Dicke model of 50 + 1 qubits

Qubits with Pauli matrices X, Y, Z form groups of N = 50 and 1, and Σₛ sums over group s. They couple to an untruncated mode through q = a + a† and yₛ = ΣₛXᵢ/√Nₛ. In units of a's quantum,
H = a†a + Σ₁Zᵢ + 2Σ₂Zᵢ + 0.25qy₁ + 0.2qy₂.
Enclose the ground energy E over all spin sectors, and ⟨q²⟩.

Bounds and percentage ranges are rounded outwards (lower ends down, upper ends up). Gaps and percentage errors come from the printed numbers.

With |A|² = A†A, a†a = |a − a†|²/4 + q²/4 − 1/2, so the commuting coordinates x = (q, y₁, y₂) have the potential xᵀKx/4, with K = [1, 0.5, 0.4; 0.5, 0, 0; 0.4, 0, 0]. The qubits' splittings are Δ = 2, 4. If each group were an oscillator (Holstein–Primakoff), the squared frequencies would be the eigenvalues of diag(1, 2, 4)(K + diag(0, 2, 4)), so z³ − 21z² + 82.86z − 53.44 = 0 and z ≈ 0.802, 4.16, 16.0. The unrounded roots estimate E as (Σ√z − 7)/2 − 52 ≈ −52.030399. A product state with ⟨X⟩ = 0, 0, and each mode in its best Gaussian state, gives E ≤ −52.000000. Ritz's method on 992 permutation-symmetric states about it gives E ≤ −52.030335, a gain of C ≈ 0.0303.

From below, subtract |A|²/4 for one operator A on each mode and each qubit, as if the ground state were a Gaussian in x.
For a: A = (a − a†) + 0.956q + 0.17y₁ + 0.081y₂. Its commutator leaves (0.956 − 1)/2 = −0.022.
For a qubit of group 1: A = −icY + 1.415(X − y₁/√50) + (0.24q + 1.404y₁ − 0.003y₂)/√50. Its own X has the weight 1.415 + (1.404 − 1.415)/50 = 1.41478, so c = 2/1.41478 ≈ 1.41364735 makes the commutator supply Z. In the sum over the group, Σ(X − y/√N)² = N − y² and its cross terms cancel, so the group costs 50(c² + 1.415²)/4 ≤ 50.007798.
For the single qubit: A = −icY + 0.161q − 0.004y₁ + 2.003y₂, with c = 4/2.003. Adding 2.006²(y₂² − 1)/4 = 0 makes its cost (c² + 2.006²)/4 ≤ 2.003016.
Let W's rows be the linear forms in x that end each A. What is left of K is
K + diag(0, 1.415², 2.006²) − WᵀW = [0.002543, 0.001164, 0.000801; 0.001164, 0.002093, −0.001546; 0.000801, −0.001546, 0.005457].
That is positive semidefinite, with the nonzero pivots 0.0025, 0.0016, 0.0029, so E ≥ −0.022 − 50.007798 − 2.003016 = −52.032814.

With more digits, and with parts of W left out:
restriction | lower bound | gap/C | time
no x in the mode's A (adiabatic) | −52.501 | 16 | 10 ms
W diagonal | −52.530 | 16 | 10 ms
no q in the qubits' A | −52.107 | 2.5 | 10 ms
no y in the mode's A | −52.044 | 0.45 | 10 ms
no restriction | −52.030367 | 0.0011 | 10 ms
The oscillator estimate is too low by 0.10% to 0.22% of C.

Re-optimized squares give H + 0.01q² ≥ −52.019641 and H − 0.01q² ≥ −52.041353. Subtracting E ≤ −52.030335 and dividing shows 1.0694 ≤ ⟨q²⟩ ≤ 1.1018 in the ground state, where a's vacuum has 1.

With one thing changed, and C taken afresh in each row:
change | product state's energy (⟨X⟩ = 0) | oscillator estimate | E | gap/C
mode–qubit couplings × 0.25 | −52.0000000 | −52.0018077 | [−52.0018082, −52.0018074] | 4.4e-4
× 0.5 | −52.0000000 | −52.0072996 | [−52.0072999, −52.0072962] | 5.1e-4
× 0.75 | −52.0000000 | −52.0166941 | [−52.0166857, −52.0166758] | 5.9e-4
× 1.5 | −52.00000 | −52.07395 | [−52.07373, −52.07351] | 0.0030
× 2 | −52.0000 | −52.1524 | [−52.1512, −52.1498] | 0.0093
each N × 4 | −208.000000 | −208.030399 | [−208.030398, −208.030383] | 4.9e-4
each N × 20 | −1040.0000000 | −1040.0303992 | [−1040.0304054, −1040.0303959] | 3.1e-4